Bose–Hubbard model on the edge-centred triangular lattice at filling 3

Each site of the infinite edge-centred triangular lattice (a B site divides each bond of a triangular lattice of A sites) holds any number of bosons, n = b†b. An A site (1/4 of all) has 6 neighbours, and a B site has 2 neighbours.
H = −Σ_⟨ij⟩ K_ij + Σ u_i, with K_ij = b_i†b_j + h.c. and u = 3n(n − 1).
Bound e, the lowest energy per site at mean density ⟨n⟩ = 3.

Bounds and percentage ranges are rounded outwards (lower ends down, upper ends up). Gaps and other percentages come from the printed numbers.

Anderson's bound writes H as a sum of overlapping cluster Hamiltonians h, each at least its lowest level. A chemical potential handles the density: replacing u by v = u − 13.3n shifts e by −39.9. Each h conserves N = Σ n, so small N can be diagonalized (levels at or near the minimum are rounded down, to certified floors). For the tail of large N, h is bounded by a sum of one-site floors, since ±K_ij ≤ n_i + n_j.
A bond, from A to B, has h = −K₁₂ + (1/6)v₁ + ½v₂. For N = 0…8 the lowest levels are 0, −6.865, −11.243, −14.385, −16.694, −18.223, −18.9835, −18.981, −18.222. For whole n the floor is 0.5n² − (223/60)n ≥ 2n − 16.3 on A and 1.5n² − 9.15n ≥ 2n − 20.6 on B, so h ≥ 2N − 36.9, which is at least −18.9 from N = 9 on. So e ≥ 39.9 + 3/2 × (−18.9835) ≥ 11.424.

For the star of bonds around an A site, let h be u − 12.54n at the centre, plus the mean of 3u − 37.62n − 6K over its 6 neighbours. For N = 0…23 the lowest levels are 0, −13.383, −22.987, −31.383, −39.166, −46.487, −53.392, −59.884, −65.931, −71.493, −76.56, −81.149, −85.281, −88.964, −92.196, −94.966, −97.268, −99.102, −100.474, −101.388, −101.8453, −101.844, −101.38, −100.454, and none is below −99.066 from there to N = 28. For whole n the floor is 3n² − 21.54n ≥ 4n − 54.16 on the centre and 1.5n² − 8.77n ≥ 4n − 27.08 on each of 6 tips, so h ≥ 4N − 216.64, which is at least −100.64 from N = 29 on. The stars add up to H with u replaced by u − 12.54n, so e ≥ 37.62 + 1/4 × (−101.8453) ≥ 12.158.

Trial states bound e from above. The best Gutzwiller product of one-site states that was found has probabilities P(0), P(1), … ≈ 0.001, 0.027, 0.177, 0.373, 0.298, 0.104, 0.018, 0.002, <0.001, … with |⟨b⟩| = 1.73 on A, and <0.001, 0.027, 0.279, 0.492, 0.181, 0.020, 0.001, <0.001, … with |⟨b⟩| = 1.51 on B. From its unrounded amplitudes, on-site energy 20.3784 and hopping −7.8292 give e ≤ 12.550. Products of clusters of 2 and 1 sites, holding 1/6 of the bonds, give 12.525. Those of 4 sites, holding 1/2 of the bonds, give 12.471.

In the table, a cluster's bonds first have equal weights within a class, each with its share of its ends. Then each u, n and bond gets its own weight. The chemical potential is optimized for every entry. Sectors up to the listed N (lower for a row's smaller clusters) are certified one by one, on symmetric states, which hold the lowest level by Perron–Frobenius. Gaps from the reweighted bounds to 12.471 are relative to T = 7.86, the size of the hopping energy in the cluster product.
clusters | sites | N ≤ | states in the largest sector | e ≥ (equal) | e ≥ (reweighted) | gap | seconds
bonds | 2 | 24 | 25 | 11.425 | 11.425 | 13% | 0.1
hexagons | 6 | 27 | 34126 | 12.072 | 12.072 | 5.1% | 5
stars | 7, 3 | 31 | 9907 | 12.088 | 12.158 | 4.0% | 2

Once averaged over the lattice's symmetries, a state has the same ⟨n⟩, ⟨u⟩ and ⟨K⟩ throughout each class, and reweighting exploits that. The optimum of the equally weighted stars has these uncertified averages:
part | averages | its best share of the class's u or K
α: 1 A site of degree 6 | ⟨n⟩ = 3.32, ⟨u⟩ = 26.18 | 0.99
β: 6 B sites of degree 1 | ⟨n⟩ = 2.86, ⟨u⟩ = 17.72 | 0.99
6 bonds α–β | ⟨K⟩ = 5.32 | 0.99
γ: 1 B site of degree 2 | ⟨n⟩ = 2.92, ⟨u⟩ = 18.66 | 0.01
δ: 2 A sites of degree 1 | ⟨n⟩ = 3.54, ⟨u⟩ = 29.19 | 0.01
2 bonds γ–δ | ⟨K⟩ = 5.67 | 0.01
After reweighting, and leaving out any cluster whose bonds get almost no weight, ⟨u⟩ = 26.46 on A sites, ⟨u⟩ = 18.10 on B sites and ⟨K⟩ = 5.36 on bonds. Leaving the weights of n, of u or of the bonds unoptimized gives 12.094, 12.091 or 12.101. With all weights free, also making equivalent sites agree on every P(n) up to n = 6 adds nothing visible. Thus 12.158 ≤ e ≤ 12.471, and the Gutzwiller bound is too high by 1.0% to 5.0% of T.

With the hopping scaled by s, using reweighted bonds:
s | e ≥ | Gutzwiller e ≤ | its largest |⟨b⟩|
1/4 | 17.107 | 17.645 | 1.39
1/2 | 15.406 | 16.206 | 1.60
3/4 | 13.476 | 14.453 | 1.68
5/4 | 9.296 | 10.550 | 1.77
3/2 | 7.109 | 8.480 | 1.80
2 | 2.609 | 4.185 | 1.86
As e is concave in s, the true hopping energy at s = 1 is at least (2.609 − 12.471)/1 = −9.862 and at most (12.471 − 17.107)/0.75 < −6.181.